A donor in a parabolic dot

The confinement has ω_x = 1, ω_y = 1 and ω_z = 0.5. In effective atomic units and without spin, H = ½p² + ½x² + ½y² + 0.125z² − 1/r. Enclose E, the lowest level with L_z = m = 0 and odd parity under z → −z, in the 3D continuum.

Bounds, including intermediate ones, are rounded outwards (lower ones down, upper ones up). Gaps and percentages come from the printed numbers.

Expanded, H = H₀ − 1/r with H₀ = ½p² + ½ρ² + 0.125z², where ρ² = x² + y². Its transverse frequency is 1. Its spectrum in the sector starts at E₀ = 1 + 1.5·0.5 = 1.75.

Dropping the harmonic terms leaves the Coulomb level n = 2, so E ≥ −1/8. Giving 0.17p² to the attraction puts its level n = 2 at −0.125/0.34. Then H₀ − 0.17p² starts at 1.75·√0.66 ≥ 1.4217. Together, E ≥ 1.0540. From above, the trial function r e^(−λr) with nℓ = 2p has ⟨H⟩ = 0.5λ² − 0.5λ + 2.0625/λ², and λ = 1.6 gives E ≤ 1.2857.

To prove E ≥ ε, show that H − ε has no negative eigenvalue. For a share t of the kinetic energy, write H − ε = [t(p² + λ²)/2 − 1/r] + W. The bracket is diagonal in the Sturmians, which are Coulomb functions with the common exponent λ and ⟨1/r⟩ = 1. Its entries are tλn − 1, with n = radial nodes + ℓ + 1, so only the first few are negative. If W ≥ 0, then W ≥ WP(PWP)⁻¹PW for any projector P (Aronszajn), and with P on a few Sturmians that leaves a finite matrix. For one function φ, with w = ⟨s, Wφ⟩ on each Sturmian s, the determinant changes sign, so that one negative eigenvalue is lifted, if ⟨φ, Wφ⟩ + Σw²/(tλn − 1) < 0. Sturmians left out of a table have w = 0.

Take t = 0.256, λ = 1.8 and ε = 1.0934. Then H₀ − 0.128p² starts at 1.75·√0.744 ≥ 1.5094. That is at least ε + tλ²/2 = 1.50812, so W ≥ 0. For the single Sturmian φ with nℓ = 2p,
  Wφ = [2.6784/r − 2.7134 + ½ρ² + 0.125z²]φ.
The table has each operator's element between s and φ at λ = 1. By scaling, w is their sum with the weights −2.7134/1.8 ≈ −1.50744, 0.5/1.8³ ≈ 0.0857339 and 0.125/1.8³ ≈ 0.0214335, plus 2.6784 for s = φ.
s (nℓ) | overlap | ρ² | z² | w | tλn − 1 | w²/(tλn − 1)
2p | 2 | 6 | 9 | 0.37082 | −0.0784 | −1.7539
3p | −1 | −9 | −27/2 | 0.44648 | 0.3824 | 0.52130
4p | 0 | 9√10/5 | 27√10/10 | 0.67101 | 0.8432 | 0.53398
4f | 0 | −12√10/5 | 12√10/5 | −0.48801 | 0.8432 | 0.28244
5p | 0 | −3√5/5 | −9√5/10 | −0.15816 | 1.304 | 0.019183
5f | 0 | 6√5/5 | −6√5/5 | 0.17254 | 1.304 | 0.022830
The last column and ⟨φ, Wφ⟩ = 0.37082 add up to −0.0033 < 0. That lifts the bracket's only negative entry, so E ≥ 1.0934.

A mixture φ = Σ c·s does better, at t = 0.16, λ = 2.5 and ε = 1.097. Then H₀ − 0.08p² starts at 1.75·√0.84 ≥ 1.6039. That covers ε + tλ²/2 = 1.597. With ⟨X⟩ for ⟨s, Xφ⟩ at λ = 2.5,
  w = ⟨s, Wφ⟩ = 2.1·n·c − 4.222⟨1⟩ + 0.5⟨ρ²⟩ + 0.125⟨z²⟩.
s (nℓ) | c | ⟨1⟩ | ⟨ρ²⟩ | ⟨z²⟩ | w | tλn − 1 | w²/(tλn − 1)
2p | 20 | 20.0000 | 13.2327 | 21.0634 | 8.8093 | −0.2 | −388.02
3p | −10 | −20.63246 | −26.45678 | −42.72095 | 5.5417 | 0.2 | 153.55
4p | 1 | 7.07603 | 23.7317 | 39.4375 | −4.6795 | 0.6 | 36.496
4f | 1 | 1.60000 | −19.4915 | 25.2515 | −4.9445 | 0.6 | 40.747
5p | 1 | 1.15147 | −7.32792 | −13.7072 | 0.26113 | 1 | 0.0682
5f | 0 | −0.565685 | 11.6157 | −17.7251 | 5.9805 | 1 | 35.766
6p | 0 | −1.0583 | −3.6033 | −4.3787 | 2.1192 | 1.4 | 3.2079
6f | 0 | 0 | 1.16317 | 1.71683 | 0.79619 | 1.4 | 0.453
6h | 0 | 0 | −2.1636 | 2.1636 | −0.81135 | 1.4 | 0.470
7p | 0 | 0 | 3.4659 | 5.0366 | 2.3625 | 1.8 | 3.1008
7f | 0 | 0 | −3.4929 | 2.9671 | −1.3756 | 1.8 | 1.05
7h | 0 | 0 | 0.62458 | −0.62458 | 0.23422 | 1.8 | 0.0305
8p | 0 | 0 | −0.78697 | −1.1804 | −0.54104 | 2.2 | 0.133
8f | 0 | 0 | 0.98651 | −0.98651 | 0.36994 | 2.2 | 0.0622
Here Σ cw = 111.4 and the last column sums to −112.9. Their total is negative, so E ≥ 1.097.

Now P takes all Sturmians with n ≤ N. The upper bound is Rayleigh–Ritz's in the same shells, with its own λ, and both are checked in interval arithmetic.
N | functions | λ | t | lower | upper | gap/binding | seconds, given λ
2 | 1 | 1.8 | 0.256 | 1.093 | 1.29 | 0.30 | 0.03
3 | 2 | 2.5 | 0.1615 | 1.0972 | 1.191 | 0.15 | 0.03
4 | 4 | 2 | 0.2212 | 1.1019 | 1.123 | 0.033 | 0.03
6 | 9 | 2 | 0.2208 | 1.10288 | 1.1053 | 0.0037 | 0.03
8 | 16 | 3 | 0.1197 | 1.103275 | 1.10345 | 2.7e-4 | 0.04
11 | 30 | 3 | 0.1196 | 1.103288 | 1.1033080 | 3.1e-5 | 0.05
15 | 56 | 4 | 0.072 | 1.103305978 | 1.103306055 | 1.2e-7 | 0.03
The binding energy obeys 0.646693945 ≤ E₀ − E ≤ 0.646694022, and relative gaps use its lower end. The earlier lower bounds fall short of the best upper one by 190% (free atom), 7.6% (shared kinetic energy), 1.5% (one-function projection) and 0.98% (mixture).

Keeping only the lowest angular momenta, at N = 11 and the same λ, with t searched afresh:
max ℓ | its weight in ψ at N = 15 (uncertified) | lower | upper
1 | 0.9629 | 1.0996 | 1.167
3 | 0.0359 | 1.10324 | 1.1069
5 | 0.0011 | 1.103275 | 1.10347
7 | 3.4e-5 | 1.103275 | 1.1033138

The best Ritz function's moments (uncertified), with the first trial's in brackets, are ⟨1/r⟩ ≈ 0.696 (0.800), ⟨ρ²⟩ ≈ 0.892 (1.17) and ⟨z²⟩ ≈ 2.24 (1.76).

Varying a factor on the confining frequencies:
factor | E₀ | binding at least | at most
0.3 | 0.525 | 0.37814 | 0.37815
0.7 | 1.225 | 0.54926 | 0.54928
1 | 1.75 | 0.64669 | 0.64670
1.4 | 2.45 | 0.75624 | 0.75627

The sector's lowest level of H + gρ² is concave in g, and its slope is the mean ⟨ρ²⟩. So the chords between lower bounds at ±g and E ≤ 1.103306055 enclose that mean.
g | lower at g | lower at −g | mean ≥ | ≤
0.1 | 1.188888199 | 1.009832568 | 0.855 | 0.935
0.01 | 1.112183928 | 1.094349950 | 0.8877 | 0.8957
0.002 | 1.105087746 | 1.101521087 | 0.8908 | 0.8925